Onsager's lower bound for Lv¹⁶⁺

The livermorium ion Lv¹⁶⁺ has 100 electrons and a fixed nucleus, with H = Σᵢ(−½∇ᵢ² − 116/rᵢ) + W (continuum, nonrelativistic, atomic units), where W sums 1/rᵢⱼ over 4950 pairs. Bound its lowest energy E by replacing W with a one-electron potential.

Bounds are rounded outwards (lower ones down, upper ones up). Gaps and percentages come from the printed numbers.

The Hartree–Fock determinant [Rn] 5f¹⁴ ¹S gives E ≤ −44415. Its repulsion, 15303, is a spherical Hartree energy of 15922 less X = 619 for exchange and self-interaction. Dropping W leaves hydrogenic shells with 2, 8, 18, 32 and 40 electrons, so E ≥ −116²(2/2 + 8/8 + 18/18 + 32/32 + 40/50) ≥ −64589.

Smear each electron into a unit cloud ∝ exp(−|x − xᵢ|²/s²). By Newton's theorem two clouds repel by at most 1/rᵢⱼ, and the 100 clouds minus any screening charge σ have positive Coulomb energy, a square that we drop. If σ is a sum of Gaussians with charges q and radii a,

W ≥ Σᵢu(rᵢ) − D,  u(r) = Σq erf(r/√(a² + s²))/r − 1/(√(2π)s),  D = ΣΣqq′/√(π(a² + a′²)).

The electrons are now independent, so E is at least the sum of the 100 lowest levels of −½∇² − 116/r + u, less D. One Gaussian, with q = 79.1, a = 0.18 and s = 0.045, makes u = 79.1 erf(r/√0.034425)/r − 1/(0.045√(2π)) and D = 79.1²/(0.18√(2π)) ≤ 13867.26. Sturm counts bound the levels from below, per electron: 1s² −6256.86, 2s² −1223.85, 2p⁶ −1219.92, 3s² −338.86, 3p⁶ −331.63, 3d¹⁰ −316.35, 4s² −112.52, 4p⁶ −106.02, 4d¹⁰ −91.94, 4f¹⁴ −67.23, 5s² −60.66, 5p⁶ −57.81, 5d¹⁰ −52.10, 5f¹⁴ −43.60, 6s² −40.45, 6p⁶ −39.01, so E ≥ −32748.26 − 13867.26 ≥ −46616.

Mean radii run from 0.013 to 1.0, so let each electron take, at each r, the allowed s that makes u largest. Each row refits the parameters (the first four rows start from the later ones), and its gap is measured from −44415.

Gaussians in σ | total charge | allowed widths | E ≥ | gap | gap/X | seconds
1 | 79.1 | 0.045 | −46616 | 2201 | 3.56 | 0.7
6 | 100.05 | 0.036 | −45717 | 1302 | 2.10 | 0.8
5 | 100.1 | 0.021, 0.075 | −45259 | 844 | 1.36 | 1
6 | 100 | 0.017, 0.042, 0.12 | −45137 | 722 | 1.17 | 1
1 | 77.6 | all | −46232 | 1817 | 2.94 | 0.4
2 | 93 | all | −45186 | 771 | 1.25 | 0.5
3 | 98 | all | −45038 | 623 | 1.01 | 1
4 | 99.1 | all | −45020 | 605 | 0.977 | 2
5 | 99.2 | all | −45018 | 603 | 0.974 | 2
6 | 100 | all | −45017 | 602 | 0.973 | 2

Of the first row's gap, more Gaussians alone remove 41%, free widths alone 17%, and both 73%.

With the single width 0.036, (q, a) = (0.75, 0.033), (3.9, 0.043), (12.8, 0.073), (32.7, 0.17), (37.4, 0.45), (12.5, 0.82) gives D ≤ 15164.70 and, per electron, the lower bounds 1s² −6147.61, 2s² −1150.56, 2p⁶ −1137.11, 3s² −323.76, 3p⁶ −311.90, 3d¹⁰ −285.16, 4s² −106.42, 4p⁶ −99.85, 4d¹⁰ −86.09, 4f¹⁴ −65.31, 5s² −41.77, 5p⁶ −38.75, 5d¹⁰ −32.83, 5f¹⁴ −24.92, 6s² −23.55, 6p⁶ −22.39, so E ≥ −30551.36 − 15164.70 ≥ −45717.

The last row's (q, a) = (1.5, 0.012), (4.7, 0.032), (12, 0.073), (31.5, 0.17), (38.3, 0.44), (12, 0.84) gives D ≤ 15747.47 (the unrounded sum of self-energies near 74.8, 275, 787, 2329, 1330, 68.4 and cross terms near 233, 275, 313, 147, 24.2, 798, 966, 460, 75.7, 2305, 1163, 193, 2886, 498, 547). At a few radii, with one term for each Gaussian and the smeared electron's self-energy last, adding the terms as rounded:

r | best s | u(r) | screened charge 116 − ru
0.01 | 0.0094 | 97 + 154 + 183 + 209 + 98 + 16 − 42 = 715 | 108.9
0.03 | 0.015 | 49 + 121 + 172 + 206 + 98 + 16 − 27 = 635 | 97.0
0.1 | 0.033 | 15.0 + 46.9 + 110.7 + 184.5 + 96.3 + 16.0 − 12.1 = 457.3 | 70.3
0.3 | 0.081 | 5.0 + 15.7 + 40.0 + 102.5 + 83.9 + 15.4 − 4.9 = 257.6 | 38.7
1 | 0.30 | 1.50 + 4.70 + 12.00 + 31.50 + 38.00 + 10.65 − 1.33 = 97.02 | 19.0
3 | 1.2 | 0.50 + 1.57 + 4.00 + 10.50 + 12.76 + 3.98 − 0.33 = 32.98 | 17.1

Its lowest levels, beside those of the bare nucleus:

subshell | electrons | −116²/2n² | level ≥ | running sum
1s | 2 | −6728 | −6026.51 | −12053.02
2s | 2 | −1682 | −1113.02 | −14279.06
2p | 6 | −1682 | −1087.79 | −20805.80
3s | 2 | −748 | −314.62 | −21435.04
3p | 6 | −748 | −301.07 | −23241.46
3d | 10 | −748 | −275.05 | −25991.96
4s | 2 | −421 | −100.03 | −26192.02
4p | 6 | −421 | −93.13 | −26750.80
4d | 10 | −421 | −79.93 | −27550.10
4f | 14 | −421 | −61.18 | −28406.62
5s | 2 | −269 | −34.30 | −28475.22
5p | 6 | −269 | −31.15 | −28662.12
5d | 10 | −269 | −25.29 | −28915.02
5f | 14 | −269 | −17.54 | −29160.58
6s | 2 | −187 | −14.56 | −29189.70
6p | 6 | −187 | −13.28 | −29269.38

So E ≥ −29269.38 − 15747.47 ≥ −45017, and the gap of 602 is 1.4% of the upper bound's size and 3.9% of the repulsion. Deleting each Gaussian in turn, without refitting, costs 78, 356, 1182, 3494, 1711 and 74.

Evaluating each step in the determinant splits the gap (uncertified):

source | first row | last row
smearing | 839 | 262
square: clouds about their mean | 500 | 335
square: that mean minus σ | 755 | 1
the rest: orbital relaxation, mesh and rounding | 107 | 4

The hole energy, u minus the potential of σ, stands in for exchange. Per electron:

orbital | ⟨r⟩ | s there | exchange | hole energy | ratio
1s | 0.013 | 0.010 | −41.1 | −62.5 | 1.5
2s | 0.054 | 0.022 | −17.6 | −30.3 | 1.7
2p | 0.045 | 0.019 | −17.5 | −33.6 | 1.9
3s | 0.13 | 0.040 | −9.40 | −16.9 | 1.8
3p | 0.12 | 0.037 | −9.28 | −17.8 | 1.9
3d | 0.11 | 0.035 | −9.17 | −18.9 | 2.1
4s | 0.27 | 0.073 | −5.20 | −9.52 | 1.8
4p | 0.27 | 0.073 | −5.05 | −9.75 | 1.9
4d | 0.26 | 0.070 | −4.80 | −9.95 | 2.1
4f | 0.24 | 0.065 | −4.47 | −10.2 | 2.3
5s | 0.52 | 0.14 | −2.82 | −5.18 | 1.8
5p | 0.53 | 0.14 | −2.66 | −5.13 | 1.9
5d | 0.56 | 0.15 | −2.35 | −4.91 | 2.1
5f | 0.60 | 0.16 | −1.85 | −4.45 | 2.4
6s | 1.0 | 0.30 | −1.08 | −2.40 | 2.2
6p | 1.0 | 0.30 | −0.916 | −2.28 | 2.5

Summed over the determinant's electrons, hole energies overshoot exchange by 43, 122, 163, 169, 82 and 11 in shells n = 1, 2, 3, 4, 5 and 6. The gap is 48 times the 6p orbital's binding energy, 12.6, far too coarse for ionization energies.